Superlattice of three kinds of layer, with ε₁, ε₂, ε₃, ε₄, ε₅, ε₆, ε₇, ε₈ and ε₉

An infinite stack has layers of kinds A, B and C. A bracket is 1 if the layers that end at i match it, forwards or backwards, and 0 otherwise, where a dot matches any layer. The energy is the sum over i of w = ε₁[B] + ε₂[C] + ε₃[AB] + ε₄[AC] + ε₅[BC] + ε₆[A.B] + ε₇[A.C] + ε₈[B.B] + ε₉[B.C]. Bound the least energy per layer, E₀, over all sequences, for (ε₁, ε₂, ε₃, ε₄, ε₅, ε₆, ε₇, ε₈, ε₉) = (1, 2, −1, 1, −2, 2, −1, 1, −1), (−3, 4, −1, −1, 1, 2, −1, 2, −2) and (−1, 3, 1, 2, 1, 2, 2, 2, −2).

A sequence is a walk v → v′ on 9 states, the last two symbols, and w(x) is the cost of appending x. For any function u, u(v′) − u(v) telescopes, so E₀ ≥ min [w + u(v′) − u(v)] over all steps. Any cycle's mean cost is an upper bound, and the best u reaches the minimum mean cycle.

For (1, 2, −1, 1, −2, 2, −1, 1, −1), no step is cheaper than appending A to CB, so E₀ ≥ −1 − 1 = −2. Let fₖ(v) = min [w + fₖ₋₁(v′)], with f₀ = 0, be the least cost of k steps from v.

v | w(A) | w(B) | w(C) | f₁ | f₂ | f₃ | f₄ | f₅
AA | 0 | 2 | 2 | 0 | 0 | 0 | −1 | −2
AB | −1 | 3 | −1 | −1 | −1 | −3 | −4 | −3
AC | 1 | 1 | 1 | 1 | −1 | −3 | −2 | −3
BA | 2 | 1 | 2 | 1 | 0 | 0 | −2 | −3
BB | 1 | 2 | −1 | −1 | −1 | −3 | −4 | −3
BC | 3 | 0 | 1 | 0 | −2 | −3 | −2 | −3
CA | −1 | −1 | 3 | −1 | −2 | −2 | −4 | −5
CB | −2 | 0 | 0 | −2 | −1 | −2 | −3 | −4
CC | 0 | −2 | 2 | −2 | −4 | −3 | −4 | −5

Cutting the walk into free pieces of k steps gives E₀ ≥ min fₖ/k = −2, −2, −1, −1, −1. Karp's algorithm finds the cycle (ABCCB), which gives E₀ ≤ −3/5, leaving gaps of 54%, 54%, 15%, 15%, 15%. Gaps are relative to the full range of the energy per layer, from the minimum to the maximum mean cycle, 13/5. Take u = min [fₖ + (3/5)k] over k = 0 to 5. Then no excess Δ = w + u(v′) − u(v) + 3/5 is negative:

v | u | Δ(A) | Δ(B) | Δ(C)
AA | 0 | 3/5 | 1 | 7/5
AB | −8/5 | 6/5 | 18/5 | 0
AC | −6/5 | 4/5 | 7/5 | 0
BA | 0 | 13/5 | 0 | 7/5
BB | −8/5 | 16/5 | 13/5 | 0
BC | −6/5 | 14/5 | 2/5 | 0
CA | −2 | 8/5 | 0 | 22/5
CB | −7/5 | 0 | 2/5 | 4/5
CC | −14/5 | 7/5 | 0 | 13/5

Δ vanishes along CB → BA → AB → BC → CC → CB, which repeats (ABCCB), so E₀ = (2ε₁ + 2ε₂ + 2ε₃ + 2ε₅ + 2ε₇ + ε₈ + 2ε₉)/5 = −3/5. No other cycle ties. A cheapest fault, …(ABCCB) ABCB (ABCCB)…, pays 2/5 on BC → CB. Now vary ε₇ alone. As E₀ is concave, certificates at the crossings and limits (not shown) prove the whole table.

a ground state | E₀ | range
(AACC) | (3 + 2ε₇)/2 | ε₇ ≤ −3
(ABCB) | ε₇/2 | −3 ≤ ε₇ ≤ −2
(ABCCB) | (2ε₇ − 1)/5 | −2 ≤ ε₇ ≤ −3/4
(BBCC) | −1/2 | ε₇ ≥ −3/4

For (−3, 4, −1, −1, 1, 2, −1, 2, −2), no step is cheaper than appending B to CA, so E₀ ≥ −3 − 1 − 2 = −6.

v | w(A) | w(B) | w(C) | f₁ | f₂ | f₃ | f₄
AA | 0 | −2 | 2 | −2 | −3 | −5 | −6
AB | −1 | −1 | 4 | −1 | −3 | −4 | −7
AC | −1 | 0 | 3 | −1 | −7 | −8 | −10
BA | 2 | −2 | 1 | −2 | −3 | −6 | −7
BB | 1 | −1 | 3 | −1 | −2 | −3 | −5
BC | 1 | 0 | 2 | 0 | −5 | −7 | −8
CA | −1 | −6 | 3 | −6 | −7 | −9 | −10
CB | −2 | −5 | 5 | −5 | −6 | −7 | −8
CC | −2 | −4 | 4 | −4 | −9 | −10 | −11

So E₀ ≥ min fₖ/k = −6, −9/2, −10/3, −11/4. Karp's algorithm finds the cycle (ABAC), which gives E₀ ≤ −7/4, leaving gaps of 74%, 48%, 28%, 17%. Gaps are relative to the full range, 23/4. Take u = min [fₖ + (7/4)k] over k = 0 to 4. Then no excess Δ = w + u(v′) − u(v) + 7/4 is negative:

v | u | Δ(A) | Δ(B) | Δ(C)
AA | −1/4 | 7/4 | 0 | 1/2
AB | 0 | 0 | 3/4 | 4
AC | −7/2 | 0 | 2 | 11/4
BA | −3/4 | 17/4 | 1/2 | 0
BB | 0 | 2 | 3/4 | 3
BC | −7/4 | 1/4 | 1/4 | 0
CA | −17/4 | 19/4 | 0 | 11/2
CB | −13/4 | 9/4 | 0 | 33/4
CC | −11/2 | 1 | 0 | 23/4

Δ vanishes along AC → CA → AB → BA → AC, which repeats (ABAC), so E₀ = (ε₁ + ε₂ + 2ε₃ + 2ε₄ + 2ε₉)/4 = −7/4. No other cycle ties. A cheapest fault, …(ABAC) ABABAC (ABAC)…, pays 1/2 on BA → AB. Now vary ε₅ alone.

a ground state | E₀ | range
(BC) | (3 + 2ε₅)/2 | ε₅ ≤ −17/2
(BBC) | (2ε₅ − 4)/3 | −17/2 ≤ ε₅ ≤ −1
(BBCC) | (ε₅ − 3)/2 | −1 ≤ ε₅ ≤ −1/2
(ABAC) | −7/4 | ε₅ ≥ −1/2

For (−1, 3, 1, 2, 1, 2, 2, 2, −2), no step is cheaper than appending B to CB, so E₀ ≥ −1 − 2 = −3.

v | w(A) | w(B) | w(C) | f₁ | f₂ | f₃ | f₄
AA | 0 | 2 | 7 | 0 | 0 | 0 | 0
AB | 1 | 1 | 6 | 1 | 2 | 3 | 2
AC | 2 | 2 | 5 | 2 | −1 | 0 | 1
BA | 2 | 2 | 3 | 2 | 2 | 2 | 2
BB | 3 | 1 | 2 | 1 | 2 | 1 | −2
BC | 4 | 2 | 1 | 1 | −1 | −4 | −3
CA | 2 | −2 | 5 | −2 | −1 | 0 | 1
CB | 3 | −3 | 4 | −3 | −2 | −1 | −2
CC | 4 | −2 | 3 | −2 | −5 | −4 | −3

So E₀ ≥ min fₖ/k = −3, −5/2, −4/3, −3/4. Karp's algorithm finds the cycle (BBCC), which gives E₀ ≤ −1/2, leaving gaps of 48%, 39%, 16%, 4.8%. Gaps are relative to the full range, 31/6. Take u = min [fₖ + (1/2)k] over k = 0 to 4. Then no excess Δ = w + u(v′) − u(v) + 1/2 is negative:

v | u | Δ(A) | Δ(B) | Δ(C)
AA | 0 | 1/2 | 5/2 | 15/2
AB | 0 | 3/2 | 3/2 | 4
AC | 0 | 1 | 0 | 3/2
BA | 0 | 5/2 | 5/2 | 7/2
BB | 0 | 7/2 | 3/2 | 0
BC | −5/2 | 11/2 | 5/2 | 0
CA | −3/2 | 4 | 0 | 7
CB | −5/2 | 6 | 0 | 9/2
CC | −4 | 7 | 0 | 7/2

Δ vanishes along CC → CB → BB → BC → CC, which repeats (BBCC), so E₀ = (ε₁ + ε₂ + ε₅ + 2ε₉)/2 = −1/2. No other cycle ties. A cheapest fault, …(BBCC) BBBCC (BBCC)…, pays 3/2 on BB → BB. Now vary ε₅ alone.

a ground state | E₀ | range
(BC) | 2 + ε₅ | ε₅ ≤ −7
(BBC) | (2ε₅ − 1)/3 | −7 ≤ ε₅ ≤ −4
(BBCC) | (ε₅ − 2)/2 | −4 ≤ ε₅ ≤ 2
(A) | 0 | ε₅ ≥ 2